Delsarte–Yudin bounds for 35 particles on the sphere S³ with the Riesz repulsion 1/r⁵

N = 35 classical particles lie on the unit sphere in ℝ⁴, and r is the chord between two. The energy E sums 1/r⁵ over all 595 pairs, and E₀ is its minimum.

Bounds are rounded outwards (lower ones down, upper ones up). Gaps come from the printed bounds, and shares of the gap are rounded so that they add up.

With t = x·y = 1 − r²/2, a pair has f(t) = 1/(2 − 2t)^(5/2). The zonal polynomials of S³ are P₁ = t, P₂ = (4t² − 1)/3, P₃ = 2t³ − t, P₄ = (16t⁴ − 12t² + 1)/5, P₅ = (16t⁵ − 16t³ + 3t)/3, P₆ = (64t⁶ − 80t⁴ + 24t² − 1)/7, P₇ = 16t⁷ − 24t⁵ + 10t³ − t, … By the addition theorem, each structure factor S_k = 1 + (2/35) Σ_pairs P_k(t) is a sum of squares. For h = Σ c_k P_k,
E = 612.5 c₀ − 17.5 h(1) + Σ_pairs (f − h) + 17.5 Σ_(k≥1) c_k S_k,
so E₀ ≥ 612.5 c₀ − 17.5 h(1) if h ≤ f and c₁, c₂, … ≥ 0.

Where should h touch f? The uniform moments are ⟨t^j⟩ = 0, 1/4, 0, 1/8, 0, 5/64, 0, … If S₁ to S_m vanished, a particle's 34 partners would have Σ t^j = 35⟨t^j⟩ − 1 = −1, 31/4, −1, 27/8, −1, 111/64, −1, … up to j = m. Rule m, the Gauss or Radau quadrature for these sums, puts w partners at each root t of a polynomial. As f's derivatives are nonnegative, its Hermite interpolant there is an h ≤ f. Each has c_k ≥ 0, and proves E₀ ≥ 17.5 Σ w f. The last column is the rule's own 1 + Σ w P_(m+1)(t), which no real configuration can make negative. All entries are calculated from the unrounded t and w.
m | polynomial | t (w) | f(t) | lower bound | S_(m+1)
1 | 34t + 1 | −1/34 (34) | 0.1644 | 97 | −10
2 | (t + 1)(44t − 9) | −1 (6.6), 0.205 (27.4) | 0.03125, 0.3132 | 153 | −11
3 | 40t² + 4t − 9 | −0.527 (16.27), 0.427 (17.73) | 0.06135, 0.7112 | 238.1 | −4.9
4 | (t + 1)(54t² − 10t − 9) | −1 (2.23), −0.326 (17.93), 0.511 (13.84) | 0.03125, 0.08731, 1.058 | 284.9 | −4.3
5 | 42t³ + 12t² − 17t − 2 | −0.744 (7.27), −0.112 (15.88), 0.570 (10.85) | 0.04402, 0.1355, 1.461 | 320.6 | −1.2
6 | (t + 1)(48t³ + 6t² − 18t − 1) | −1 (0.7), −0.652 (8.35), −0.055 (14.71), 0.581 (10.23) | 0.03125, 0.05043, 0.1546, 1.560 | 326.9 | 1.8
At m = 7, 16t⁴ + 32t³ − 12t − 1 has a root outside (−1, 1). Rule 6 has S₈ = 5.4, S₉ = −1.4, S₁₀ = −0.43, S₁₁ = 0.81, S₁₂ = 1.5.

For an explicit h of degree 6, round the nodes to −1, −0.7, −0.7, −0.1, −0.1, 0.6, 0.6 (doubled where h is tangent). Calculated unrounded and shown to 4 decimals, f's divided differences are
order 0: 0.0313, 0.0469, 0.0469, 0.1393, 0.1393, 1.7469, 1.7469
order 1: 0.0522, 0.069, 0.154, 0.3166, 2.2966, 10.9183
order 2: 0.0559, 0.1416, 0.271, 2.8286, 12.3167
order 3: 0.0952, 0.2156, 1.9674, 13.5544
order 4: 0.1338, 1.3475, 8.9131
order 5: 0.7586, 5.8197
order 6: 3.1632
h = 0.0313 + 0.0522(t + 1) + 0.0559(t + 1)(t + 0.7) + 0.0952(t + 1)(t + 0.7)² + 0.1338(t + 1)(t + 0.7)²(t + 0.1) + 0.7586(t + 1)(t + 0.7)²(t + 0.1)² + 3.1632(t + 1)(t + 0.7)²(t + 0.1)²(t − 0.6)
= 0.1702 + 0.3004t − 0.0771t² + 0.5396t³ + 4.6999t⁴ + 7.085t⁵ + 3.1632t⁶
= 0.9856 + 2.7843 P₁ + 3.9204 P₂ + 3.8123 P₃ + 2.7043 P₄ + 1.3284 P₅ + 0.346 P₆.
Here f − h = (t + 1)(t + 0.7)²(t + 0.1)²(t − 0.6)² f⁽⁷⁾(ξ)/5040 ≥ 0, h(1) = 15.8813 and E₀ ≥ 325.

Rule 6 violates S₉ ≥ 0. Linear programs go further, with h ≤ f proved in interval arithmetic.
degree | k > 6 held at S_k ≈ 0 | nearest shells t (w) with w ≥ 0.01, uncertified | lower bound | next S_k ≤ −0.002 (k ≤ 22) | seconds
9 | 9 | −0.622 (8.1), −0.047 (14.43), 0.582 (10.18) | 327.42 | S₁₀ = −1.8 | 0.1
10 | 9, 10 | −0.423 (4.97), −0.019 (12.97), 0.585 (10.04) | 328.34 | S₁₁ = −0.85 | 0.1
11 | 9, 10, 11 | −0.298 (5.46), 0.006 (11.25), 0.586 (9.96) | 328.76 | S₁₈ = −0.30 | 0.09
18 | 9, 10, 11, 18 | −0.291 (5.5), 0.008 (11.14), 0.586 (9.96) | 328.78 | – | 0.1

The best of 1000 numerical descents has, numerically, 9 kinds of site, with t from −0.968 to 0.678. Its verified energy gives 328.78 ≤ E₀ ≤ 337.23. Relative to the upper bound, the gap is 71% at degree 1, 55% at 2, 29% at 3, 16% at 4, 4.9% at 5, 3.1% at 6, 2.9% at 9, 2.6% at 10, 2.5% at 11 and 2.5% at 18.

Of the remaining gap of 8.45, Σ (f − h) supplies 55.8% (all shares are uncertified, and from unrounded values). Here the trial's pairs are assigned to the relaxed optimum's nearest shell in t:
r | partners, relaxed | partners, trial | share of gap
0.910 | 9.96 | 9.77 | 45.8%
1.409 | 11.1 | 9.89 | 8.4%
1.607 | 5.50 | 7.66 | 0.2%
1.837 | 6.54 | 5.31 | 0.6%
1.969 | 0.71 | 1.37 | 0.8%
2.000 | 0.16 | 0 | 0%
The S_k supply 44.2%, with 4.4% from those that the next table leaves out. Forbidding P_k at degree 18 adds the last column to the relative gap. A 0 means zero within the solvers' tolerance.
k | c_k | relaxed S_k | trial S_k | share of gap | loss
1 | 2.71 | 0 | 3.5×10⁻⁵ | under 0.1% | 88%
2 | 3.74 | 0 | 0.0027 | 2.1% | 64%
4 | 2.54 | 0 | 0.014 | 7.2% | 25%
5 | 1.28 | 0 | 0.035 | 9.2% | 12%
6 | 0.371 | 0 | 0.080 | 6.1% | 1.1%
7 | 0 | 2.4 | 2.8 | 0% | 0
8 | 0 | 3.8 | 2.5 | 0% | 0
9 | 0.0778 | 0 | 0.46 | 7.4% | 0.26%
10 | 0.0851 | 0 | 0.44 | 7.8% | 0.36%

No slack term can exceed the gap, so a ground state has every r ≥ 0.58 (by interval bounds on the last f − h; the trial's least is 0.802) and S₁ ≤ 8.45/(17.5c₁) ≤ 0.18, or |Σx| ≤ 2.6.